Is there a gap in a qubit chain with the moves 0110 ↔ 1100 and 1101 ↔ 1110?

Each site of an infinite chain has the states |0⟩, |1⟩, and H = Σhᵢ, where hᵢ acts on 4 consecutive sites as P₁ + P₂ + P₃, with orthogonal projectors on
P₁: 3|0110⟩ − |1100⟩
P₂: 2|1101⟩ − 3|1110⟩
P₃: the span of |0001⟩, |1001⟩, |1111⟩
Bound Δ, the infimum of the positive spectrum over all finite defects and domain walls between zero-energy states.

All bounds are rounded outwards (lower ones down, upper ones up). The percentage width comes from the printed bounds, as does the percentage after “at least”, which is rounded down.

The moves conserve the count N(1). Up to period 3, the repeating patterns on which no term acts are 0 and 01.

Upper bounds. H maps a finite defect in such patterns only to other shapes and positions of it, and any positive level among these is at least Δ (z is the Bloch phase per step, tried at ±1). A search of hundreds of defects for low levels gave these examples:
- …000 11 000… only hops, in steps of 1. On it 10H = 20 − 3z − 3z⁻¹. At z = 1 this is 7/5.
- …000 1 000… cannot move. On it H = 1.
- …0101 1010… and …0101 110 0101… form a closed class, which travels in steps of 2. On it 130H = [[157,−39−60z⁻¹], [−39−60z,233]]. At z = 1 the lowest level is (195 − √11245)/130 ≤ 0.6843.
- …0101 1 000… reaches more than 1000 shapes. Keeping 3, 10, 40, 200, 1000 of them, always adding the narrowest neighbour (widths up to 3, 7, 21, 101, 501), and minimizing ⟨H²⟩/⟨H⟩, which ignores zero modes, gives Δ ≤ 0.758, 0.36095, 0.360755, 0.360755, 0.360755.

On 5 sites, h₁+h₂ splits the strings on which it acts into connected classes:
00001 (and 7 more with this spectrum): 1
00110 01100 11000: [[9,−3,0], [−3,10,−3], [0,−3,1]]/10, eigenvalues 0, 7/10, 13/10
01101 01110 11001: [[157,−60,−39], [−60,90,0], [−39,0,143]]/130, characteristic polynomial (x − 1)(130x² − 260x + 81), eigenvalues 0.386, 1, 1.61
10110 11010 11100: [[117,0,−39], [0,40,−60], [−39,−60,103]]/130, characteristic polynomial x(130x² − 260x + 121), eigenvalues 0, 0.737, 1.26
11011 11101 11110: [[4,−6,0], [−6,13,−6], [0,−6,22]]/13, characteristic polynomial (x − 1)(169x² − 338x + 16), eigenvalues (13 − 3√17)/13, 1, (13 + 3√17)/13
11111: 2

On 7 sites, h₁+h₂+h₃+h₄ has these lowest classes:
0000110 0001100 0011000 0110000 1100000: [[19,−3,0,0,0], [−3,20,−3,0,0], [0,−3,10,−3,0], [0,0,−3,10,−3], [0,0,0,−3,1]]/10, eigenvalues 0.000557, 0.716, 1.28, 1.70, …
0100110 0101100 0110100 0111000 1100100: [[247,−39,0,0,0], [−39,130,0,−39,0], [0,0,157,−60,−39], [0,−39,−60,103,0], [0,0,−39,0,143]]/130, characteristic polynomial (x − 2)(13000x⁴ − 52000x³ + 72330x² − 40660x + 7411), eigenvalues 0.351, 0.878, 1.12, 1.65, …
1000110 1001100 1011000 1101000 1110000: [[247,−39,0,0,0], [−39,260,−39,0,0], [0,−39,130,0,−39], [0,0,0,40,−60], [0,0,−39,−60,103]]/130, eigenvalues 0.00168, 0.751, 1.25, 1.70, …
1010110 1011010 1011100 1101010 1110010: [[117,0,−39,0,0], [0,157,−60,0,−39], [−39,−60,103,0,0], [0,0,0,40,−60], [0,−39,0,−60,233]]/130, characteristic polynomial 8450x⁵ − 42250x⁴ + 74295x³ − 55055x² + 16099x − 1458, eigenvalues 0.164, 0.366, 0.962, 1.46, …
1011011 1011101 1011110 1101011 1110011: [[157,−60,0,0,−39], [−60,130,−60,0,0], [0,−60,220,0,0], [0,0,0,40,−60], [−39,0,0,−60,233]]/130, eigenvalues 0.166, 0.502, 1.32, 1.92, …

A short certificate, checked exactly, is M = 0.1{h₁,h₂} + 0.35{h₂,h₃} + 0.35{h₃,h₄} + 0.2{h₄,h₅} + 0.08{h₁,h₃} + 0.4{h₂,h₄} + 0.52{h₃,h₅} + 0.25{h₁,h₄} + 0.75{h₂,h₅} + {h₁,h₅} + ΣᵢΣ_P aᵢ(P) Pᵢ ≥ 0, where h = ΣP:
projector | a₁, a₂, a₃, a₄, a₅ | 1 − Σa
P₁ | 0.06, 0.23, 0.25, 0.15, 0.05 | 0.26
P₂ | 0.02, 0.1, 0.25, 0.25, 0.12 | 0.26
P₃ | 0.05, 0.14, 0.35, 0.18, 0.02 | 0.26
The anticommutators have total weight 1 at each distance up to 4, as in H², and farther terms commute and have products ≥ 0. So the translates of M add up to at most H² − 0.26H, and Δ ≥ 0.26.

Lower bounds. Let εₘ be the least nonzero level of m consecutive terms with open ends. Terms more than 3 apart commute, so their products are ≥ 0, and ‖h‖ ≤ 1. Squaring the block and adding its translates, as Knabe did, then gives Δ ≥ (mεₘ − 3²)/(m − 3), which no length below makes positive. More flexibly, a semidefinite program makes Σᵢⱼhᵢhⱼ/(m − |i − j|) − γΣhᵢ/m + Y⊗1 − 1⊗Y ≥ 0 on the block, where Y acts on the excited states of m − 1 terms, within each class of strings that they connect. Over all translates Y cancels and only distant products are missing, so H² ≥ γH and Δ ≥ γ.
m | largest matrix | εₘ ≥ | in the class of | unknowns in Y | γ | seconds
4 | 7 | 0.000556 | 0000110 | 97 | 0.251 | 0.2
5 | 12 | 0.000556 | 00000110 | 276 | 0.360754 | 0.5
6 | 18 | 0.000556 | 000000110 | – | not run | 0.07
7 | 30 | 0.000556 | 0000000110 | – | not run | 0.1
8 | 55 | 0.000556 | 00000000110 | – | not run | 0.2
9 | 88 | 0.000556 | 000000000110 | – | not run | 0.4

What mattered at m = 5. Each version of that inequality is limited by a worst block state (uncertified), whose products at distance 0, 1, … add up to about the best γ, in units of its energy. With Y = 0 it has 43, 5, 51, 1, ≈0% of its energy on successive terms, whereas Y forces equal shares.
version | % of its energy in the leading parts of h | products by distance | γ
Y = 0 | P₁: 55, P₃: 45 | 1.000, −0.142, −1.512, 0.078, ≈0 | none
no products beyond distance 3 | P₂: 50, P₃: 29, P₁: 21 | 1.000, −0.414, 0.150, −0.468 | 0.267
full | P₁: 52, P₂: 42, P₃: 6 | 1.000, −0.653, 0.012, 0.001, ≈0 | 0.360754

So 0.360754 ≤ Δ ≤ 0.360755, a width of under 0.001% of the upper bound. The level ε₉ ≤ 0.000557, with 42, 6, 51, 1, ≈0, ≈0, ≈0, ≈0, ≈0% of its energy on successive terms, lies at least 99% below Δ: the ends put it inside the bulk gap.